The magnetization curve of the spin-(1, ½) Heisenberg comb

Each cell n ∈ ℤ has spins aₙ and bₙ of lengths 1 and ½ (ħ = 1), and

H = H₀ − h Sᶻ_total, with H₀ = Σₙ [aₙ·aₙ₊₁ + aₙ·bₙ].

Bound M, the ground state's Sᶻ per cell, for h ≥ 0.

Bounds on energies, M and h are rounded outwards (lower ones down, upper ones up). Widths come from the printed bounds.

Let e(h) be the ground-state energy per cell. At h = 3.2, the translates of

K = 0.5 a₁·a₂ + 0.5 a₂·a₃ + 0.1 a₁·b₁ + 0.9 a₂·b₂ − 0.7 aᶻ₁ − 1.9 aᶻ₂ − 0.6 aᶻ₃ − 0.2 bᶻ₁ − 3 bᶻ₂

add up to H. The lowest sectors of K begin at −3.667 for total Sᶻ = 1 (22 states), −3.8205 for 2 (13), −3.805 for 3 (5) and −3.3 for 4 (1). So e(3.2) ≥ −3.821.

Below, L ≤ e comes in the same way from clusters of up to nine spins, with optimized weights. These are separate certificates, which are not printed, and L(3.2) = −3.756 improves on the bound from K. A matrix-product state with ⟨H₀⟩ ≤ ε and magnetization m (both rounded safely) gives e ≤ U = ε − hm, rounded up. Reversing all spins shows that M ≥ 0 for h > 0. A ground state at h is a trial state at h′, so (h′ − h)M ≤ U(h) − L(h′), and the best h′ on each side gives the last column. A cluster certificate proves M = 1.5 for h > 4.638.

h | ε | m | U | L | proved M
0 | −2.0221 | 0 | −2.0221 | −2.07 | within ±0.18
0.4 | −1.9978 | 0.1027 | −2.0388 | −2.092 | 0 to 0.33
0.8 | −1.8947 | 0.2733 | −2.1133 | −2.169 | 0.05 to 0.50
1.2 | −1.7305 | 0.4384 | −2.2565 | −2.313 | 0.21 to 0.64
1.6 | −1.5505 | 0.5676 | −2.4586 | −2.512 | 0.36 to 0.74
2 | −1.3451 | 0.682 | −2.7091 | −2.766 | 0.49 to 0.85
2.4 | −1.108 | 0.7897 | −3.0032 | −3.049 | 0.61 to 0.95
2.8 | −0.8277 | 0.8976 | −3.3409 | −3.389 | 0.72 to 1.04
3.2 | −0.498 | 1.0074 | −3.7216 | −3.756 | 0.84 to 1.15
3.6 | −0.128 | 1.1163 | −4.1466 | −4.185 | 0.97 to 1.23
4 | 0.271 | 1.2213 | −4.6142 | −4.636 | 1.07 to 1.34
4.4 | 0.7669 | 1.3391 | −5.1251 | −5.148 | 1.22 to 1.44
4.8 | 1.5 | 1.5 | −5.7 | −5.7 | 1.5

The trial magnetization rises at every step of this grid until it saturates.

At h = 2.4, the rows 1.6 and 3.2 give (−2.512 + 3.0032)/0.8 ≤ M ≤ (−3.0032 + 3.756)/0.8. That interval depends on the cluster (a run of sites in the order a₁, b₁, a₂, …) as follows. The row a₁…a₃ beats the −3.821 of K on the same cluster, because K has simple weights in place of the optimal ones.

best of up to three clusters of each length, by the sum of both L | L(1.6) | L(3.2) | M(2.4) | width, as a part of saturation | time
a₁b₁a₂ | −3.004 | −4.036 | 0 to 1.30 | 87% | 0.04 s
a₁…b₂ | −2.956 | −4.019 | 0.05 to 1.27 | 81% | 0.05 s
a₁…a₃ | −2.6 | −3.814 | 0.50 to 1.02 | 35% | 0.1 s
a₁…b₃ | −2.597 | −3.814 | 0.50 to 1.02 | 35% | 0.2 s
a₁…a₄ | −2.544 | −3.791 | 0.57 to 0.99 | 28% | 0.6 s
a₁…b₄ | −2.543 | −3.789 | 0.57 to 0.99 | 28% | 0.8 s
first table (up to 9 spins) | −2.512 | −3.756 | 0.61 to 0.95 | 23% | 3 s

The rounded table can't prove an exactly flat plateau, but it limits how wide one can be. A state of magnetization M has ⟨H₀⟩ ≥ L + hM for every row of the first table. To be a ground state it must lie at or below every trial energy, which is possible only between the fields listed here for chosen values of M.

M | ⟨H₀⟩ ≥ | lowest h | highest h
0 | −2.07 | 0 | (−1.8947 + 2.07)/0.2733 ≤ 0.65
1/2 | −1.712 | (−1.712 + 1.8947)/(0.5 − 0.2733) ≥ 0.80 | (−1.3451 + 1.712)/(0.682 − 0.5) ≤ 2.02
1 | −0.556 | (−0.556 + 0.8277)/(1 − 0.8976) ≥ 2.65 | (−0.128 + 0.556)/(1.1163 − 1) ≤ 3.69